Casimir bounds for a Heisenberg magnet on a graph of six sites and six bonds

Site i has spin sᵢ and spin vector Sᵢ (ħ = 1). Enclose the lowest eigenvalue E₀ of
  (a) H = S₁·S₂ + S₁·S₃ + 2S₂·S₄ + S₃·S₅ + 2S₄·S₅ + 2S₄·S₆, with all spins 1
  (b) H = S₁·S₂ + 3S₁·S₃ + 3S₂·S₄ + S₃·S₅ + 3S₄·S₅ + 2S₄·S₆, with all spins 3/2
  (c) H = 2S₁·S₂ − S₁·S₃ + 2S₂·S₄ + 2S₃·S₅ + 2S₄·S₅ + 3S₄·S₆, with all spins 1
  (d) H = S₁·S₂ + S₁·S₃ + S₂·S₄ + S₃·S₅ + S₄·S₅ + S₄·S₆, with spin 1/2 on sites 1, 2, 3, 4 and 5; 1 on site 6

(a) Giving each term its own lowest eigenvalue, E₀ ≥ −18. Larger blocks can do better, and the addition of angular momenta solves some of them.

If the spins of two groups of sites add up to p ≥ q, the scalar product of their spin vectors is at least −q(p + 1). Allowing stars (a site with some of its neighbours), write H as the sum of the left sides in
  S₃·S₅ ≥ −1·2 = −2
  S₁·(S₂ + S₃) ≥ −1·3 = −3
  2S₄·(S₂ + S₅ + S₆) ≥ −2·1·4 = −8
So E₀ ≥ −13.

For an upper bound, take the state with
  S₂ + S₅ + S₆ (spin 3) and S₄ coupled to spin 2 up, with scalar product −4 and ⟨S₂ᶻ⟩ = ⟨S₅ᶻ⟩ = ⟨S₆ᶻ⟩ = 8/9, ⟨S₄ᶻ⟩ = −2/3
  the singlet S₁·S₃ = −2
In a group of sites at its largest spin p, Sᵢ acts as sᵢ/p times the group's spin, and an inner bond gives sᵢsⱼ. The moments follow from a rule: if spins p and q are coupled to total spin S with Sᶻ = S, the first has the mean z component [S(S+1) + p(p+1) − q(q+1)]/(2S + 2). A bond between separate factors of the state gives ⟨Sᵢᶻ⟩⟨Sⱼᶻ⟩. This gives ⟨H⟩ = −2 + 2·(−4/3) + 2·(−4/3) + 2·(−4/3) = −10.

Hence −13 ≤ E₀ ≤ −10, a gap of 30% of the trial energy's depth below the spectrum's mean (at 0). Numerically (uncertified) E₀ ≈ −11.1166, so the lower bound has 63% of the slack.

(b) Term by term, E₀ ≥ −195/4.

Allowing stars, write H as the sum of the left sides in
  S₁·S₃ ≥ −(3/2)·(5/2) = −15/4
  S₁·(S₂ + S₃) ≥ −(3/2)·4 = −6
  S₃·(S₁ + S₅) ≥ −6
  S₄·(S₂ + S₅) ≥ −6
  2S₄·(S₂ + S₅ + S₆) ≥ −2·(3/2)·(11/2) = −33/2
The shared terms add up: 1 + 1 + 1 = 3 for S₁·S₃; 1 + 2 = 3 for S₂·S₄, S₄·S₅. So E₀ ≥ −153/4 = −38.25.

For an upper bound, take the state with
  S₂ + S₅ + S₆ (spin 9/2) and S₄ coupled to spin 3 up, with scalar product −33/4 and ⟨S₂ᶻ⟩ = ⟨S₅ᶻ⟩ = ⟨S₆ᶻ⟩ = 11/8, ⟨S₄ᶻ⟩ = −9/8
  the singlet S₁·S₃ = −15/4
This gives ⟨H⟩ = 3·(−15/4) + 3·(−11/4) + 3·(−11/4) + 2·(−11/4) = −133/4 = −33.25.

Hence −38.25 ≤ E₀ ≤ −33.25, a gap of 15% of the trial energy's depth below the spectrum's mean (at 0). Numerically E₀ ≈ −33.7684, so the lower bound has 90% of the slack.

(c) Term by term, E₀ ≥ −23.

Allowing stars, write H as the sum of the left sides in
  −S₁·S₃ ≥ −1
  2S₁·S₂ ≥ −2·1·2 = −4
  2S₃·S₅ ≥ −4
  S₄·S₆ ≥ −2
  2S₄·(S₂ + S₅ + S₆) ≥ −2·1·4 = −8
Here 1 + 2 = 3 for S₄·S₆. So E₀ ≥ −19.

For an upper bound, take the state with
  S₁ + S₄ (spin 2) and S₂ + S₆ (spin 2) coupled to spin 0, with scalar product −6
  the singlet S₃·S₅ = −2
This gives ⟨H⟩ = 2·(−3/2) + 2·(−3/2) + 2·(−2) + 3·(−3/2) = −29/2 = −14.5.

Hence −19 ≤ E₀ ≤ −14.5, a gap of 31% of the trial energy's depth below the spectrum's mean (at 0). Numerically E₀ ≈ −16.8020, so the upper bound has 51% of the slack.

(d) Term by term, E₀ ≥ −19/4.

Allowing stars, write H as the sum of the left sides in
  S₃·S₅ ≥ −(1/2)·(3/2) = −3/4
  S₁·(S₂ + S₃) ≥ −(1/2)·2 = −1
  S₄·(S₂ + S₅ + S₆) ≥ −(1/2)·3 = −3/2
So E₀ ≥ −13/4 = −3.25.

For an upper bound, take the state with
  S₆ and S₄ coupled to spin 1/2 up, with scalar product −1 and ⟨S₄ᶻ⟩ = −1/6, ⟨S₆ᶻ⟩ = 2/3
  the singlets S₁·S₂ = S₃·S₅ = −3/4
This gives ⟨H⟩ = −3/4 − 3/4 − 1 = −5/2 = −2.5.

Hence −3.25 ≤ E₀ ≤ −2.5, a gap of 30% of the trial energy's depth below the spectrum's mean (at 0). Numerically E₀ ≈ −2.7372, so the lower bound has 68% of the slack.